Sharing out the kinetic energy in HeH₈⁹⁺ as a capped square antiprism

Nuclei 1–4 (charge 1) are at height z = 0.48, 0.84 from the z axis, at azimuths 0°, 90°, 180° and 270°; nuclei 5–8 (charge 1) are at height z = −0.48, 0.84 from the z axis, at azimuths 45°, 135°, 225° and 315°; nucleus 9 (charge 2) is at (0,0,1.92). They are held fixed. An electron in ℝ³, at distances r₁, …, r₉ from them, has H = −½Δ − 1/r₁ − … − 1/r₈ − 2/r₉ in atomic units. How well do fragments of fewer than 9 nuclei bound its ground energy E from below?

Bounds are rounded outwards (lower ones down, upper ones up). Gaps, and the percentages of them closed, come from the printed bounds.

The point group C₄v makes the sites within {1–4} and {5–8} equivalent. The distances are
site | to 1–4 | to 5–8 | to 9
1 | 1.19 (×2), 1.68 | 1.16 (×2), 1.83 (×2) | 1.67
5 | 1.16 (×2), 1.83 (×2) | 1.19 (×2), 1.68 | 2.54
9 | 1.67 (×4) | 2.54 (×4) | –

If H is an average of Hamiltonians with charges on fewer sites, E is at least the average of their ground energies, since H's ground state is a trial state for each of these fragments. If each fragment's weight is shared among its images under C₄v, it's enough to match the total charges 4 on {1–4}, 4 on {5–8} and 2 on {9}. Single atoms do best with charge 10 each and the weights 2/5, 2/5 and 1/5, which gives E ≥ −50. For more sites, a search with linear programs picks weights, and charges in steps of 0.5. Beyond pairs it skips some sets of sites, favouring the most spread out. Pairs are certified in spheroidal coordinates, larger fragments by Birman–Schwinger.

With nearest-neighbour pairs:
−½Δ − 3/r₁ − 6/r₅ (sites 1.16 apart) ≥ −20.61, weight 2/3
−½Δ − 6/r₁ − 6/r₉ (sites 1.67 apart) ≥ −21.62, weight 1/3
The charges add up: (2/3)(3) + (1/3)(6) = 4 on {1–4}; (2/3)(6) = 4 on {5–8}; (1/3)(6) = 2 on {9}. So E ≥ −(2/3)(20.61) − (1/3)(21.62) ≥ −20.95.

With all pairs:
−½Δ − 5/r₁ − 5/r₃ (sites 1.68 apart) ≥ −15.53, weight 1/5
−½Δ − 5/r₁ − 5/r₆ (sites 1.83 apart) ≥ −15.27, weight 2/5
−½Δ − 5/r₅ − 5/r₉ (sites 2.54 apart) ≥ −14.47, weight 2/5
The charges add up: (1/5)(10) + (2/5)(5) = 4 on {1–4}; (2/5)(5) + (2/5)(5) = 4 on {5–8}; (2/5)(5) = 2 on {9}. So E ≥ −(1/5)(15.53) − (2/5)(15.27) − (2/5)(14.47) ≥ −15.01.

With triples:
−½Δ − 3/r₁ − 3/r₂ − 3.5/r₇ (sites 1.19, 1.83, 1.83 apart) ≥ −9.68, weight 8/19
−½Δ − 3.5/r₁ − 3.5/r₆ − 3.5/r₉ (sites 1.83, 1.67, 2.54 apart) ≥ −10.31, weight 8/19
−½Δ − 3/r₅ − 3/r₇ − 3/r₉ (sites 1.68, 2.54, 2.54 apart) ≥ −7.74, weight 1/19
−½Δ − 3.5/r₅ − 3.5/r₇ − 3.5/r₉ ≥ −9.82, weight 2/19
The charges add up: (8/19)(6) + (8/19)(3.5) = 4 on {1–4}; (8/19)(3.5) + (8/19)(3.5) + (1/19)(6) + (2/19)(7) = 4 on {5–8}; (8/19)(3.5) + (1/19)(3) + (2/19)(3.5) = 2 on {9}. So E ≥ −(8/19)(9.68) − (8/19)(10.31) − (1/19)(7.74) − (2/19)(9.82) ≥ −9.86.

With quadruples:
−½Δ − 2.5/r₁ − 2.5/r₂ − 3/r₇ − 1.5/r₉ (sites 1.19, 1.83, 1.67, 1.83, 1.67, 2.54 apart) ≥ −8.47, weight 4/7
−½Δ − 2.5/r₁ − 2.5/r₆ − 2.5/r₇ − 2.5/r₉ (sites 1.83, 1.83, 1.67, 1.19, 2.54, 2.54 apart) ≥ −8.26, weight 2/7
−½Δ − 3/r₁ − 3/r₆ − 3/r₇ − 3/r₉ ≥ −10.57, weight 1/7
The charges add up: (4/7)(5) + (2/7)(2.5) + (1/7)(3) = 4 on {1–4}; (4/7)(3) + (2/7)(5) + (1/7)(6) = 4 on {5–8}; (4/7)(1.5) + (2/7)(2.5) + (1/7)(3) = 2 on {9}. So E ≥ −(4/7)(8.47) − (2/7)(8.26) − (1/7)(10.57) ≥ −8.71.

All 9 nuclei together, with 13 Sturmian shells each, give −7.5374 ≤ E ≤ −7.5331 in 1.1 s. Gaps are measured from −7.5331.
fragments | site sets tried | lower | gap/(−E) | previous gap closed | added time
atoms | 3 | −50 | 564% | – | –
nearest-neighbour pairs | 2 | −20.95 | 178% | 68% | 0.6 s
all pairs | 8 | −15.01 | 99% | 44% | 0.6 s
triples | 8 | −9.86 | 31% | 69% | 17 s
quadruples | 6 | −8.71 | 16% | 49% | 49 s

By weight, the chosen pairs are 2.08 apart, against 1.58 over all 36 pairs. Searching again without one pair and its equivalents takes −15.01 to −15.44 for {5,9}, −15.17 for {1,3} and −15.11 for {1,6}. The pair bound lets each fragment choose its own state, with these uncertified moments:
state | ⟨−½Δ⟩ | ⟨1/r⟩ at 1–4 | ⟨1/r⟩ at 5–8 | ⟨1/r⟩ at 9
{1,3}, charges 5, 5 | 12.2 | 2.78 | – | –
{1,6}, charges 5, 5 | 12.3 | 2.76 | 2.76 | –
{5,9}, charges 5, 5 | 12.5 | – | 2.70 | 2.70
all 9 | 1.3 | 1.02 | 0.882 | 0.612
On average they pay 12.4 of kinetic energy for 27.4 of attraction, where the real state pays 1.3 for 8.8.

The nuclei repel by at least 28.36, so the −20.95 from nearest-neighbour pairs, unlike the atoms' bound, puts this geometry above −2, the energy of He⁺ and 8 distant bare nuclei.